LiH³⁺ at a bond length of 1.5, lowest π state: a moment bootstrap for the energy, and which identities to add

An electron moves around two fixed nuclei on the z axis: A, of charge 3, at z = −0.75, and B, of charge 1, at z = 0.75. Its distances are a from A and b from B. E is the lowest level with angular momentum 1 about the z axis. In atomic units, without the constant Coulomb energy between A and B,
  H = −∇²/2 + V, with V = −3/a − 1/b.
A large variational calculation gives E ≈ −1.66462 (computed), and the continuum for this symmetry starts at 0. The task is to prove a lower bound without a basis set.

Use the prolate spheroidal coordinates λ = 2(a + b)/3 and μ = 2(a − b)/3, and let p = λ² − μ², so that λ ≥ 1, −1 ≤ μ ≤ 1 and V = 8μ/(3p) − 16λ/(3p). The lowest state is unique and has no nodes beyond those that its symmetry forces, so it is χ times a function of λ and μ, where χ = x + iy. As ∇²χ = 0, ∇²(χf) = χΔf, where Δf = ∇²f + 2∇χ·∇f/χ. Then
  |∇λ|² = 16(λ² − 1)/(9p), |∇μ|² = 16(1 − μ²)/(9p), ∇λ·∇μ = 0, Δλ = 64λ/(9p), Δμ = −64μ/(9p).

Let ψ be the lowest state, ⟨X⟩ the mean of X with weight |ψ|², and g = ∇ ln(ψ/χ). For any function f, ⟨f(H − E)⟩ = 0, which after integrating by parts reads
  ⟨f|g|²/2 + f(V − E) − Δf/4⟩ = 0.
For any vector field Y, integrating by parts gives
  ⟨Y·g + div Y/2⟩ = 0,
where div includes the weight |χ|², so that div(h∇v) = ∇h·∇v + hΔv. Here Y and ∇f must stay bounded near the charges, have no jumps, and grow at most like a power, so that no boundary term is left. The bootstrap keeps a few of these identities, forgets that they come from a wave function, and allows any probability distribution of the configuration and of g that satisfies them. The bound is the lowest energy of any allowed distribution. An identity that this distribution already satisfies can't improve it alone. One that it violates may not either, if other distributions tie with it. To prove a bound, add the identities with multipliers, so that f and Y become sums. Completing the square in g gives
  ⟨f(V − E) − Δf/4 + div Y/2 − |Y|²/(2f)⟩ ≤ 0, provided that f ≥ 0.
So if the function in these brackets is nowhere negative with E₀ in place of E, then (E − E₀)⟨f⟩ ≥ 0, and E ≥ E₀. “Proved” means that this was verified rigorously for all configurations by Bernstein subdivision. Proved bounds are rounded down, and the gaps and their percentages come from the bounds and E as printed. Limits are for ε → 0⁺, and a vanishing probability can still add to a mean that is large there. The distributions are rounded, so they meet even the kept identities only to within about 3% of their terms.

Each round scans a list of 19 simple identities for single additions, taking each f with its matching Y. It also looks for groups, by adding all the identities up to some degree and, if they gain, dropping the least useful in turn. It sets aside additions that gain too little, are numerically doubtful, or would bring more than 6 new identities or 17 in all. Of the rest it keeps the one with the largest estimate of ln(old gap/new gap)/(n + 1), even if another has a better bound. Here n is the number of identities added, and the gap is to the computed E. Any other additions shown are picked afterwards, and only if their bounds are worse and don't nearly tie. The tests on the distributions also come afterwards, and play no part in the choice.

Start with (1) and (2):
  (1) f = 1: ⟨|g|²⟩/2 + 8⟨μ/p⟩/3 − 16⟨λ/p⟩/3 − E = 0.
  (2) Y = ∇λ: ⟨∇λ·g⟩ + 32⟨λ/p⟩/9 = 0.
With f = 1 and Y = 2.25∇λ, E ≥ −4.5 is proved, which leaves a gap of 2.8 to the computed E.
The allowed distribution with the lowest energy is about this one (computed), which no wave function has:
  probability 1 at λ = 1/ε + 1, μ = 0 (far away, in the midplane), with g = −2.25∇λ
  probability 2.2ε at λ = 1, μ = ε − 1 (at A), with g = −2.25∇λ

Round 1. Some of the candidate identities, tested on this distribution with E = −4.5:
  (3) Y = ∇μ: ⟨∇μ·g⟩ − 32⟨μ/p⟩/9 = 0.
    Here the left side is 0 + 3.91 ≈ 3.91.
  (4) Y = μ∇μ: ⟨μ∇μ·g⟩ + 8⟨1/p⟩/9 − 40⟨μ²/p⟩/9 = 0.
    Here the left side is 0 + 0.98 − 4.89 ≈ −3.91.
  (5) Y = λ∇μ: ⟨λ∇μ·g⟩ − 32⟨λμ/p⟩/9 = 0.
    Here the left side is 0 + 3.91 ≈ 3.91.
  (6) Y = μ∇λ: ⟨μ∇λ·g⟩ + 32⟨λμ/p⟩/9 = 0.
    Here the left side is 0 − 3.91 ≈ −3.91.
  (7) f = μ: ⟨μ|g|²⟩/2 + 16⟨μ/p⟩/9 − 16⟨λμ/p⟩/3 + 8⟨μ²/p⟩/3 − E⟨μ⟩ = 0.
    Here the left side is 0 − 1.96 + 5.87 + 2.93 + 0 ≈ 6.84.
Adding identities to those kept so far would give (computed):
  (3) and (4): E ≥ −1.70
  (5): E ≥ −2.69
  (6): no gain (meaning under about 1% of what is left to gain)
  (6) and (7): E ≥ −3.70
  (3): E ≥ −2.00
  (4): E ≥ −1.94
Keep (3) and (4). With f = 1 and Y = 1.31∇λ + (0.786 − 0.27μ)∇μ, E ≥ −1.699 is proved, which leaves a gap of 0.034.
The allowed distribution with the lowest energy is about this one (computed), which no wave function has:
  probability 0.908 at λ = 2.02, μ = −0.48 (1.2 from A), with g = −1.31∇λ − 0.916∇μ
  probability 0.092 at λ = 2, μ = 1 (on the axis, 0.75 from B), with g = −1.31∇λ − 0.516∇μ

Round 2. Some of the candidate identities, tested on this distribution with E = −1.699:
  (6) as above.
    Here the left side is 0.598 − 0.595 ≈ 0.003.
  (5) as above.
    Here the left side is −0.597 + 0.595 ≈ −0.002.
  (8) Y = μ²∇μ: ⟨μ²∇μ·g⟩ + 16⟨μ/p⟩/9 − 16⟨μ³/p⟩/3 = 0.
    Here the left side is −0.068 − 0.147 − 0.024 ≈ −0.239.
  (9) f = λ: ⟨λ|g|²⟩/2 − 16⟨λ/p⟩/9 − 16⟨λ²/p⟩/3 + 8⟨λμ/p⟩/3 − E⟨λ⟩ = 0.
    Here the left side is 2.79 − 0.96 − 5.79 − 0.45 + 3.43 ≈ −0.98.
  (10) Y = λ∇λ: ⟨λ∇λ·g⟩ + 40⟨λ²/p⟩/9 − 8⟨1/p⟩/9 = 0.
    Here the left side is −3.85 + 4.82 − 0.24 ≈ 0.73.
  (7) as above.
    Here the left side is −0.457 − 0.147 + 0.892 + 0.227 − 0.584 ≈ −0.069.
Adding identities to those kept so far would give (computed):
  (6): no gain
  (5): no gain
  (8): E ≥ −1.684
  (9) and (10): E ≥ −1.697
  (6) and (7): E ≥ −1.687
Keep (8). With f = 1 and Y = 1.305∇λ + (0.81 − 0.246μ − 0.06μ²)∇μ, E ≥ −1.6846 is proved, which leaves a gap of 0.020.
The allowed distribution with the lowest energy is about this one (computed), which no wave function has:
  probability 0.839 at λ = 2.03, μ = −0.27 (1.3 from A), with g = −1.31∇λ − 0.872∇μ
  probability 0.12 at λ = 2, μ = −1 (on the axis, 0.75 from A), with g = −1.31∇λ − 0.996∇μ
  probability 0.041 at λ = 2, μ = 1 (on the axis, 0.75 from B), with g = −1.31∇λ − 0.504∇μ

Round 3. Some of the candidate identities, tested on this distribution with E = −1.6846:
  (9) as above.
    Here the left side is 2.76 − 0.94 − 5.70 − 0.44 + 3.41 ≈ −0.91.
  (10) as above.
    Here the left side is −3.81 + 4.75 − 0.23 ≈ 0.71.
  (5) as above.
    Here the left side is −0.605 + 0.591 ≈ −0.014.
  (11) f = λ²: ⟨λ²|g|²⟩/2 + 8⟨1/p⟩/9 − 40⟨λ²/p⟩/9 − 16⟨λ³/p⟩/3 + 8⟨λ²μ/p⟩/3 − E⟨λ²⟩ = 0.
    Here the left side is 5.6 + 0.2 − 4.8 − 11.5 − 0.9 + 6.9 ≈ −4.5.
  (12) Y = λ²∇μ: ⟨λ²∇μ·g⟩ − 32⟨λ²μ/p⟩/9 = 0.
    Here the left side is −1.23 + 1.19 ≈ −0.04.
  (13) Y = λμ∇μ: ⟨λμ∇μ·g⟩ + 8⟨λ/p⟩/9 − 40⟨λμ²/p⟩/9 = 0.
    Here the left side is 0.163 + 0.469 − 0.613 ≈ 0.019.
Adding identities to those kept so far would give (computed):
  (9) and (10): E ≥ −1.6836
  (5): no gain
  (10), (11) and (12): E ≥ −1.6690
  (13): no gain
Keep (10), (11) and (12). Leaving one of them out would give, for example (computed):
  (11) and (12) alone: no gain
  (10) and (11) alone: E ≥ −1.6711
With f = 1 + 0.0045λ² and Y = (1.2273 + 0.052λ)∇λ + (0.808 − 0.251μ + 0.004λ² − 0.065μ²)∇μ, E ≥ −1.6692 is proved, which leaves a gap of 0.0046.
The allowed distribution with the lowest energy is about this one (computed), which no wave function has:
  probability 0.602 at λ = 1.69, μ = −0.27 (1.1 from A), with g = −1.3∇λ − 0.871∇μ
  probability 0.17 at λ = 3.56, μ = 1 (on the axis, 1.9 from B), with g = −1.34∇λ − 0.513∇μ
  probability 0.17 at λ = 3.23, μ = −1 (on the axis, 1.7 from A), with g = −1.33∇λ − 0.989∇μ
  probability 0.058 at λ = 1.8, μ = −1 (on the axis, 0.60 from A), with g = −1.3∇λ − 0.992∇μ

Round 4. Some of the candidate identities, tested on this distribution with E = −1.6692:
  (7) as above.
    Here the left side is −0.282 − 0.156 + 0.809 + 0.198 − 0.368 ≈ 0.201.
  (6) as above.
    Here the left side is 0.382 − 0.539 ≈ −0.157.
  (9) as above.
    Here the left side is 3.23 − 0.93 − 5.73 − 0.40 + 3.80 ≈ −0.03.
  (14) Y = λ²∇λ: ⟨λ²∇λ·g⟩ + 16⟨λ³/p⟩/3 − 16⟨λ/p⟩/9 = 0.
    Here the left side is −12.4 + 13.1 − 0.9 ≈ −0.2.
Adding identities to those kept so far would give (computed):
  (6) and (7): E ≥ −1.6674
  (9): E ≥ −1.6682
  (14): E ≥ −1.6684
Keep (6) and (7). Leaving one of them out would give, for example (computed):
  (6) alone: E ≥ −1.6679
  (7) alone: E ≥ −1.6680
With f = 1 − 0.085μ + 0.0053λ² and Y = (1.2176 + 0.058λ − 0.12μ)∇λ + (0.7561 − 0.3127μ + 0.008λ² − 0.044μ²)∇μ, E ≥ −1.6676 is proved, which leaves a gap of 0.0030.
One more round was tried, but did not end in a better proved bound.

With 10 identities, the gap is 0.11% of the first one, and 0.18% of the binding energy.